One electron on the bare nuclei of C₄H₄O (SMILES C#CC(C)=O)

The 9 nuclei of C₄H₄O are fixed by this idealized Z-matrix, in bohr and degrees:
C1
C2 C1 2.25
C3 C2 2.75 C1 180
C4 C3 2.85 C2 116
O5 C3 2.3 C2 120 C4 180
H6 C1 2 C2 180
H7 C4 2.05 C3 110 C2 60
H8 C4 2.05 C3 110 C2 −60
H9 C4 2.05 C3 110 C2 180
One nonrelativistic electron in ℝ³ has H = −½Δ − Σ Zᵢ/rᵢ in atomic units. We enclose the deepest levels of this ion, C₄H₄O³⁵⁺.

Bounds are rounded outwards (lower ones down, upper ones up). Percentages come from the printed numbers.

Near a nucleus Z, the other 8 attract by Φ + U₁ + U₂ + …, where the multipole Uₗ has the angular mean square (Mₗrˡ)²/(2l+1), so M₁ is the field. Its 1s level should be near e = −Z²/2 − Φ. Distances are shown rounded, but all sums use them unrounded.
C1: Φ = 6/2.25 + 6/5 + 6/6.75 + 8/6.46 + 1/2 + 2×1/6.94 + 1/8.61 ≈ 6.897, so e ≈ −24.897. The fields, 1.2 from C2, 0.25 from H6, 0.24 from C3, 0.19 from O5 and 4 more, combine to M₁ = 1.53; M₂ = 0.745 and M₃ = 0.187.
C2: Φ = 6/2.25 + 6/2.75 + 6/4.75 + 8/4.38 + 1/4.25 + 2×1/5.26 + 1/6.48 ≈ 8.708, so e ≈ −26.708. The fields, 1.2 from C1, 0.79 from C3, 0.42 from O5, 0.27 from C4 and 4 more, combine to M₁ = 0.218; M₂ = 0.931 and M₃ = 0.122.
C3: Φ = 6/5 + 6/2.75 + 6/2.85 + 8/2.3 + 1/7 + 3×1/4.04 ≈ 9.851, so e ≈ −27.851. The fields, 1.5 from O5, 0.79 from C2, 0.74 from C4, 0.24 from C1 and 4 more, combine to M₁ = 0.510; M₂ = 0.723 and M₃ = 0.406.
C4: Φ = 6/6.75 + 6/4.75 + 6/2.85 + 8/4.55 + 1/8.64 + 3×1/2.05 ≈ 7.593, so e ≈ −25.593. The fields, 0.74 from C3, 0.39 from O5, 0.27 from C2, 0.24 from H7 and 4 more, combine to M₁ = 1.18; M₂ = 0.251 and M₃ = 0.206.
O5: Φ = 6/6.46 + 6/4.38 + 6/2.3 + 6/4.55 + 1/8.39 + 2×1/5.87 + 1/4.84 ≈ 6.891, so e ≈ −38.891. The fields, 1.1 from C3, 0.31 from C2, 0.29 from C4, 0.14 from C1 and 4 more, combine to M₁ = 1.84; M₂ = 0.586 and M₃ = 0.222.

Cutting space into disjoint balls and their exterior, with Neumann conditions, lowers every level. For a nucleus alone in a ball of radius d, the slopes of hydrogen's regular s and p solutions at Zd give floors, in units of Z²: O (d = 1) has its first two levels above −0.501×64 and −0.159×64; C (d = 0.9) has its first two levels above −0.504×36 and −0.183×36; H (d = 0.6) has no level under −2.557. In C3's ball the others attract by at most Σ Z/(distance − 0.9) ≈ 6/4.1 + 6/1.85 + 6/1.95 + 8/1.4 + 1/6.1 + 3×1/3.14, which rounds up to 14.7. The exterior's potential is harmonic, so it is lowest on some ball's surface. For each ball, here are that attraction, the floors under its first two levels, and the floor under the potential on its surface.
ball | others | first | second | surface
C1 | 9.8 | −28.0 | −16.4 | −16.5
C2 | 12.5 | −30.7 | −19.1 | −19.2
C3 | 14.7 | −32.9 | −21.3 | −21.4
C4 | 10.6 | −28.8 | −17.2 | −17.3
O5 | 10.0 | −42.1 | −20.2 | −18.0
H7 (the worst H) | 10.5 | −13.1 | – | −12.2
So at most 5 levels lie under ρ = −21.4, set by C3's surface, and the ground energy is at least −42.1, against −648 for the united atom.

With that count, Temple's lower bound lies about σ²/(−21.4 − e) under the energy of a trial function with variance σ². A plain 1s has σ² ≈ M₁²/Z² + 9M₂²/2Z⁴ + 45M₃²/Z⁶. The factor 1 + Σ Uₗ(1/(lZ²) + r/((l+1)Z)), over l ≤ L, cancels those multipoles and gains about 9M₁²/4Z⁴ + 15M₂²/2Z⁶ + 525M₃²/8Z⁸.
C1: σ² ≈ 1.53²/36 + 0.745²/288 + 0.187²/1037 ≈ 0.067, and with every remainder bounded it is at most 0.068, costing 0.068/3.50 = 0.019. Polarizing gains 0.0041 + 8.9×10⁻⁵ + 1.4×10⁻⁶, and leaves σ² ≤ 0.0030, 0.00030, 0.00023 for L = 1, 2, 3.
C2: σ² ≈ 0.218²/36 + 0.931²/288 + 0.122²/1037 ≈ 0.0043, and with every remainder bounded it is at most 0.0045, costing 0.0045/5.31 = 0.00085. Polarizing gains 8.3×10⁻⁵ + 0.00014 + 5.8×10⁻⁷, and leaves σ² ≤ 0.0032, 4.0×10⁻⁵, 2.8×10⁻⁵ for L = 1, 2, 3.
C3: σ² ≈ 0.510²/36 + 0.723²/288 + 0.406²/1037 ≈ 0.0092, and with every remainder bounded it is at most 0.0094, costing 0.0094/6.45 = 0.0015. Polarizing gains 0.00045 + 8.4×10⁻⁵ + 6.4×10⁻⁶, and leaves σ² ≤ 0.0022, 0.00024, 3.3×10⁻⁵ for L = 1, 2, 3.
C4: σ² ≈ 1.18²/36 + 0.251²/288 + 0.206²/1037 ≈ 0.039, and with every remainder bounded it is at most 0.040, costing 0.040/4.19 = 0.0095. Polarizing gains 0.0024 + 1.0×10⁻⁵ + 1.7×10⁻⁶, and leaves σ² ≤ 0.00049, 0.00013, 7.0×10⁻⁵ for L = 1, 2, 3.
O5: σ² ≈ 1.84²/64 + 0.586²/910 + 0.222²/5825 ≈ 0.053, and with every remainder bounded it is at most 0.054, costing 0.054/17.5 = 0.0031. Polarizing gains 0.0019 + 9.8×10⁻⁶ + 1.9×10⁻⁷, and leaves σ² ≤ 0.00055, 4.2×10⁻⁵, 2.9×10⁻⁵ for L = 1, 2, 3.

Lehmann's method treats the 5 functions together: if (H−λ)(H−ρ) is negative on the span of m of them, m levels lie between λ and ρ. Terms between sites are bounded by Cauchy–Schwarz. This and Ritz's upper bounds take 0.7 s of interval arithmetic. The table has each level's enclosure without polarization, its widths before rounding as L grows, and the best enclosure.
level | near | L=0 | widths at L=1, 2, 3 | best | width/Φ
1 | O5 | [−38.8942, −38.8911] | 3×10⁻⁵, 2×10⁻⁶, 1×10⁻⁶ | [−38.893014, −38.893011] | 4×10⁻⁵%
2 | C3 | [−27.8523, −27.8507] | 0.0003, 4×10⁻⁵, 7×10⁻⁶ | [−27.851330, −27.851322] | 8×10⁻⁵%
3 | C2 | [−26.70924, −26.70839] | 0.0006, 1×10⁻⁵, 8×10⁻⁶ | [−26.708623, −26.708614] | 0.0001%
4 | C4 | [−25.6021, −25.5926] | 0.0001, 3×10⁻⁵, 2×10⁻⁵ | [−25.59511, −25.59508] | 0.0004%
5 | C1 | [−24.916, −24.896] | 0.0008, 9×10⁻⁵, 7×10⁻⁵ | [−24.90088, −24.90081] | 0.001%

The C levels spread over at least 2.95, from C3 up to C1. To more digits C1's e is in [−24.8966277, −24.8966276], so level 5 lies between 0.00418 and 0.00426 below it. The balls' −42.1 was 8.2% too low.